A one-dimensional cluster A₂B₂ with contact forces

The real line holds two bosons A of mass 4 and two bosons B of mass 9. H = Σpᵢ²/2mᵢ + Σgᵢⱼδ(xᵢ − xⱼ) over six pairs (ħ = 1), where g(AA) = −2, g(AB) = −1 and g(BB) = 1. Is A₂B₂ stable, and where is the bottom E of its spectrum?

Decimal bounds, including those on the margin of stability, are rounded outwards (lower ones down, upper ones up). Percentages come from the printed bounds.

A pair of reduced mass μ has the cusp exp(−κ|x|), with κ = −μg: κ(AA) = 2 × 2 = 4, κ(AB) = 1 × 36/13 = 36/13 and κ(BB) = −1 × 9/2 = −9/2. So A₂ is bound at −½ × 4 × 2 = −4 and AB is bound at −½ × 36/13 × 1 = −18/13.

Hall–Post: the internal kinetic energy is the sum of the pairs' relative ones with weights (mᵢ + mⱼ)/26, and each weight divides that pair's energy. Dropping the BB repulsion leaves E ≥ −4/(4/13) − 4 × (18/13)/(1/2) = −313/13 ≥ −24.0770.

Barta: E is at least the least Hψ/ψ of any positive ψ. The product ψ of the six cusps cancels every δ, and decays in each gap at the rate a = Σκ of the pairs spanning it. With vᵢ = −∂ᵢ ln ψ/mᵢ, the four orderings up to reflection have
ordering | a | v | Hψ/ψ = −Σ½mv² | probability
AABB | 124/13, 144/13, 27/26 | −31/13, −5/13, 29/26, 3/26 | −1922/169 − 50/169 − 7569/1352 − 81/1352 = −901/52 | 0.0745
ABAB | 124/13, 131/26, 27/26 | −31/13, 1/2, 1, 3/26 | −1922/169 − 9/8 − 2 − 81/1352 = −757/52 | 0.1639
ABBA | 124/13, 131/26, 124/13 | −31/13, 1/2, −1/2, 31/13 | −1922/169 − 9/8 − 9/8 − 1922/169 = −16897/676 | 0.0089
BAAB | 27/26, 131/26, 27/26 | −3/26, −1, 1, 3/26 | −81/1352 − 2 − 2 − 81/1352 = −2785/676 | 0.7527
The least value, in ABBA, proves E ≥ −16897/676 ≥ −24.9956. The probabilities go as 1/Πa, halved for ABBA and BAAB with no separate mirror image, and averaging with their unrounded values gives E ≤ −7.0011.

The v need not be a gradient. Squaring ∂ᵢ + mᵢvᵢ proves E ≥ −max Σ½mv² whenever the separation speeds of two neighbours, before and after their exchange, add up to at least −2g: 4 for AA, 2 for AB and −2 for BB. The optimum rounds to this, with v reversed and negated in mirror images.
ordering | v | Σ½mv²
AABB | −2.08, −0.08, 0.96, 0 | 12.8128
ABAB | −2.14, −0.13, 0.83, 0.7 | 12.81805
ABBA | −1.63, 0.5, −0.5, 1.63 | 12.8776
BAAB | −0.99, −1, 1, 0.99 | 12.8209
In AABB, for instance, AA has 2 × 2 = 4, AB has 1.04 + 0.96 = 2 with ABAB and BB has 2 × (−0.96) = −1.92. Hence E ≥ −12.8776.

For an upper bound, let the rate in a gap depend freely on the two groups that it separates: a = 8.7 for A–AB₂, 4.9 for B–A₂B, 10.7 for A₂–B₂ and 8.4 for AB–AB.
ordering | probability | v | Σ½mv² | contacts Σga
AABB | 0.2657 | −2.175, −0.5, 29/45, 49/90 | 13.16 | −17.4 − 10.7 + 4.9 = −23.2
ABAB | 0.3385 | −2.175, 1/30, 0.875, 49/90 | 12.33 | −8.7 − 8.4 − 4.9 = −22
ABBA | 0.0953 | −2.175, 1/30, −1/30, 2.175 | 18.93 | −8.7 + 8.4 − 8.7 = −9
BAAB | 0.3005 | −49/90, −0.875, 0.875, 49/90 | 5.730 | −4.9 − 16.8 − 4.9 = −26.6
The unrounded entries give E ≤ −11.2636, and sums of 3, 8 and 24 such functions, with identical particles told apart and then symmetrized, give −11.5355, −11.6932 and −11.7287 (1.5 s).

Against E ≤ −11.7287, relative gaps are 105% for Hall–Post, 113% for Barta and 9.4% for the unrounded v, whose bound is −12.8260 (10 ms). Dropping the BB repulsion lowers that to −14.540. Uncertified, the optimum's multipliers (and the trial state) give probability 0.324 (0.356) to ABAB, 0.363 (0.294) to AABB and 0.155 (0.244) to BAAB, the trial state's three likeliest orderings, while ⟨δ⟩ is 5.02 (4.94) for AA, 3.98 (3.82) for AB and 0.32 (1.71) for BB.

The same bound on the fragments gives thresholds of at least −8.8467 for B + A₂B, −4 for A₂ + B₂, at least −2.8574 for A + AB₂ and −36/13 for AB + AB. So A₂B₂ is stable, by at least 2.8820, or about 25% of |E|.